Lower bounds from spin-reflection positivity for a 16-site piece of the square lattice in the attractive Hubbard model

The sites, with one orbital each, lie on a square grid:

     1
     2
 3   4   5       6   7
 8   9  10  11  12  13
        14  15  16

The 20 nearest-neighbour bonds are 1–2, 3–4–5, 6–7, 8–9–10–11–12–13, 14–15–16, 2–4, 3–8, 4–9, 5–10, 6–12, 7–13, 10–14, 11–15 and 12–16. The Hamiltonian is H = −Σ tᵢⱼhᵢⱼ + U Σ nᵢ↑nᵢ↓, where hᵢⱼ = Σσ (c†ᵢσ cⱼσ + h.c.) hops along a bond. The hopping tᵢⱼ is 0.3 on the diagonals 2–3, 2–5, 3–9, 4–8, 4–10, 5–9, 5–11, 6–11, 6–13, 7–12, 9–14, 10–15, 11–14, 11–16, 12–15 and 13–16, and 1 on the other bonds, with U = −6.

E(N) is the lowest energy of this finite lattice model with N electrons. We certify E(4) and its even neighbours.

Bounds are rounded outwards (lower ones down, upper ones up), unless marked ≈. Differences and percentages come from the printed numbers, and errors marked < are rounded up.

Every multiplet of 4 electrons has a state with two of each spin. Its amplitudes form a 120×120 matrix W, indexed by the up and down occupations a and b. H acts as L(W) = TW + WT + D∘W, where T is the one-body operator for two spinless fermions, ∘ multiplies entries and D(a, b) = −6a·b. So D is minus a Gram matrix.

Replacing a Hermitian W by |W| can't raise that term and changes no other, so some lowest state has W₀ ⪰ 0 (Lieb). If W ≻ 0 and L(W) ⪰ eW, then E(4) tr(W₀W) = tr(W₀L(W)) ≥ e tr(W₀W). This matrix form of Barta's bound needs only 120×120 factorizations for 14,400 amplitudes. The one-electron levels are −3.478, −2.866, −1.950, −1.113, −0.965, −0.365, 0.028, 0.156, 0.512, 0.723, 0.972, 1.138, 1.340, 1.678, 1.996 and 2.194. W = 1 has L(W) = 2T − 12, so the lowest two give e ≈ 2×(−6.344) − 12 = −24.688. The best determinant found gives −15.51761 and a converged Lanczos vector −16.96918. Errors below are measured from the latter, as shares of the correlation energy between the two, 1.45157.

The matrix exp(−βT) is a number-projected BCS state, and multiplying its entries by exp(−gD), a Gutzwiller factor, keeps it positive. With tr W² = 1 and δ = 10⁻⁷ added to the diagonal, the largest e and the Rayleigh quotient bracket E(4) (a dash is below −100):

β | g = 0 | g = 0.05 | g = 0.1 | g = 0.2 | g = 0.3
0.15 | [−20.5, −14.5] | [−21.3, −14.0] | [−22.0, −13.5] | [−23.0, −12.9] | [−23.7, −12.5]
0.3 | [−18.5, −15.8] | [−19.0, −15.4] | [−19.9, −14.9] | [−21.5, −13.8] | [−22.7, −13.0]
0.4 | [−29, −16.11] | [−18.1, −16.02] | [−18.9, −15.5] | [−20.6, −14.3] | [−22.1, −13.4]
0.7 | [–, −15.6] | [−28, −16.37] | [−17.84, −16.54] | [−19.0, −15.6] | [−20.7, −14.3]
1.5 | [–, −14.8] | [−41, −15.8] | [−24.7, −16.52] | [−19.9, −16.53] | [−19.9, −15.2]
3 | [–, −14.6] | [−51, −15.5] | [−34, −16.28] | [−26.9, −16.52] | [−25.2, −15.4]

The best lower bound here, at β = 0.7 and g = 0.1, errs by 60%, and the best upper bound, at the same point, by 30%. Lanczos vectors grown from W = 1 needn't be positive, so δ is tuned for their lower bounds.

steps | least eigenvalue of W | δ | E(4) ≥ | error | E(4) ≤ | error
4 | −0.004 | 0.1 | −18.53 | 108% | −16.277 | 48%
8 | −0.01 | 0.1 | −19.88 | 201% | −16.921 | 3.3%
12 | −0.002 | 0.03 | −20.11 | 216% | −16.9662 | 0.21%
16 | −4×10⁻⁵ | 0.001 | −17.78 | 56% | −16.96904 | 0.0096%
24 | 6×10⁻⁵ | 10⁻⁴ | −17.13 | 11% | −16.96918 | <0.0007%
32 | 4×10⁻⁵ | 3×10⁻⁶ | −16.9769 | 0.53% | −16.96918 | <0.0007%

After 73 Lanczos steps, W's eigenvalues begin 0.780, 0.292, 0.242, 0.199 and 0.174. With δ = 10⁻⁹ it proves −16.96919 ≤ E(4) ≤ −16.96918, in 0.06 s. Other sectors go the same way.

N | size of W | free electrons | E(N) ≥ | E(N) ≤ | E(N) − E(N − 2)
2 | 16 | −6.956 | −8.7078 | −8.7077 | –
4 | 120 | −12.688 | −16.9692 | −16.9691 | [−8.2615, −8.2613]
6 | 560 | −16.588 | −24.3858 | −24.3857 | [−7.4167, −7.4165]

So at N = 4 the next pair costs 0.8446 to 0.8450 more than the last, against 1.832 for free electrons.